The 4pσ level of NH⁷⁺ at R = 2 bohr

An electron in ℝ³ has H = −½Δ − 7/r_A − 1/r_B in atomic units, with A and B fixed 2 apart. In ξ = (r_A+r_B)/2 and η = (r_B−r_A)/2, 4pσ has axial angular momentum m = 0, 2 nodes in ξ and one node in η. We enclose the 4pσ eigenvalue E.

Bounds are rounded outwards (lower ones down, upper ones up). Gaps and percentages come from the printed numbers, unless stated otherwise.

At R = 0 the level is the 4p state of charge 8, at −2. 3sσ and 4pσ never cross, so at large R they end at −49/18 (n = 3 on A) and −49/32 (n = 4 on A), 4pσ with parabolic numbers n₁ = 2, n₂ = 1.

With E = −(1/2)p², 2r_Ar_B(H−E) splits into
X = −∂(ξ²−1)∂ + p²(ξ²−1) − 16ξ on ξ > 1 and Y = −∂(1−η²)∂ + p²(1−η²) − 12η on |η| < 1.
Let α be X's third eigenvalue, and β Y's second. Both grow with p, and they cancel at the p of 4pσ. So any p and λ with α ≥ λ ≥ −β prove E ≥ −(1/2)p², and the reverse inequalities prove the reverse.

For a lower bound take p = 1.92 and λ = −3.5, and put ν = 16/2p = 25/6 and x = 3.84(ξ−1). Expand in Laguerre functions, f = e^(−x/2) Σ cₖLₖ(x). X is the diagonal 7.68(k+1/2) − ν(ν−1) − 16, plus D†D with D = x d/dx + x/2 − 19/6. D†D is a sum of squares that link neighbouring k. Dropping the squares that reach k ≥ 4 can only lower X + 3.5. It leaves a diagonal tail ≥ 8.86 and this form, exact in the proof and rounded here:
−21.85c₀² − 14.17c₁² − 6.494c₂² + 1.186c₃² + (3.167c₀ + c₁)² + (2.167c₁ + 2c₂)² + (1.167c₂ + 3c₃)².
Gaussian elimination, here and below on the exact form, gives the pivots −11.8 (c₀), −7.63 (c₁), 1.33 (c₂), 0.954 (c₃). Each negative one counts an eigenvalue under λ, and with 2 negative pivots, α ≥ −3.5.

On series Σ (2l+1)uₗPₗ(η) of Legendre polynomials, Y − 3.5 has the form Σ [(2l+1)(l²+l−15.5)uₗ² + 12(l+1)(uₗ−uₗ₊₁)² + 3.6864(l+1)(l+2)(uₗ−uₗ₊₂)²/(2l+3)]. Dropping the squares that reach l ≥ 7 leaves a tail ≥ 40.5 and this symmetric 7×7 band matrix:
l | diagonal | to l+1 | to l+2 | pivot
0 | −1.042 | −12 | −2.458 | −1.04
1 | −0.07632 | −24 | −4.424 | 138
2 | 21.28 | −36 | −6.320 | 26.9
3 | 72.12 | −48 | −8.192 | 24.2
4 | 164.9 | −60 | −10.05 | 32.0
5 | 299.7 | −72 | – | 102
6 | 426.6 | – | – | 331
With one negative pivot, β ≥ 3.5 and E ≥ −(1/2)(1.92)² ≥ −1.844.

For an upper bound keep every square, but set the coefficients with k ≥ 4 or l ≥ 7 to zero, which can only raise α and β. At p = 1.91, λ = −3.55 and ν = 800/191, X + 3.55 gives
−21.98c₀² − 14.34c₁² − 6.705c₂² + 0.9351c₃² + (3.188c₀ + c₁)² + (2.188c₁ + 2c₂)² + (1.188c₂ + 3c₃)² + (0.1885c₃)²,
with pivots −11.8 (c₀), −7.70 (c₁), 1.20 (c₂), −0.648 (c₃), so α < −3.55. Y − 3.55 gives Σ [(2l+1)(l²+l−15.55)uₗ² + 12(l+1)(uₗ−uₗ₊₁)² + 3.6481(l+1)(l+2)(uₗ−uₗ₊₂)²/(2l+3)]:
l | diagonal | to l+1 | to l+2 | pivot
0 | −1.118 | −12 | −2.432 | −1.12
1 | −0.2723 | −24 | −4.378 | 129
2 | 20.94 | −36 | −6.254 | 26.2
3 | 71.63 | −48 | −8.107 | 22.2
4 | 164.3 | −60 | −9.949 | 18.6
5 | 310.8 | −72 | – | −42.2
6 | 523.4 | – | – | 832
With 2 negative pivots, β < 3.55 and E < −1.824.

Keeping N Laguerre and L Legendre terms, and tuning p, gives these bounds on E. The spreads are the distances between the two bounds on α, and on β, at the true p.
N | L | α spread | β spread | lower | upper | gap/(−E) | time
0 | 0 | – | – | −4.60 | none | – | 5 ms
4 | 3 | 0.003 | 6 | −2.22 | −1.60 | 34% | 7 ms
4 | 5 | 0.003 | 0.8 | −1.896 | −1.821 | 4.1% | 6 ms
4 | 7 | 0.003 | 0.007 | −1.83137 | −1.83051 | 0.047% | 7 ms
5 | 9 | 5×10⁻⁵ | 1×10⁻⁵ | −1.8307161 | −1.8307109 | 0.00028% | 7 ms
6 | 11 | 2×10⁻⁶ | 4×10⁻⁹ | −1.83071350 | −1.83071331 | 1.0×10⁻⁵% | 8 ms
8 | 11 | 1×10⁻⁸ | 4×10⁻⁹ | −1.8307134149 | −1.8307134132 | 9.3×10⁻⁸% | 7 ms
The first row, with no squares, solves 10p + 8/p − 64/p² = 26. With long cuts but one whole group of squares omitted, the bound is −3.32 without 12(1−η) (81% too low), −2.36 without D†D (29% too low) and −2.10 without p²(1−η²) (15% too low).

Uncertified, the eigenfunctions of X and Y for 4pσ have ⟨ξ⟩ = 2.165, ⟨ξ²⟩ = 5.984, ⟨η⟩ = 0.412 and ⟨η²⟩ = 0.321. So ⟨1/r_A⟩ = (2.165 + 0.412)/(5.984 − 0.321) = 0.455, ⟨1/r_B⟩ = (2.165 − 0.412)/(5.984 − 0.321) = 0.310. Their unrounded values give ⟨−½Δ⟩ = 1.66 and, by the virial theorem, dE/dR = 0.083.

Stretching NH⁷⁺ in 4pσ, cuts that reach a gap of 0.01% before rounding give:
R | p | N | L | E
1 | 0.99 | 4 | 7 | [−1.9493, −1.9491]
2 | 1.9 | 5 | 8 | [−1.8308, −1.8307]
3 | 2.8 | 5 | 9 | [−1.7657, −1.7655]
5 | 4.6 | 5 | 11 | [−1.6936, −1.6935]
8 | 7.2 | 4 | 13 | [−1.6416, −1.6414]
15 | 13 | 4 | 17 | [−1.5939, −1.5937]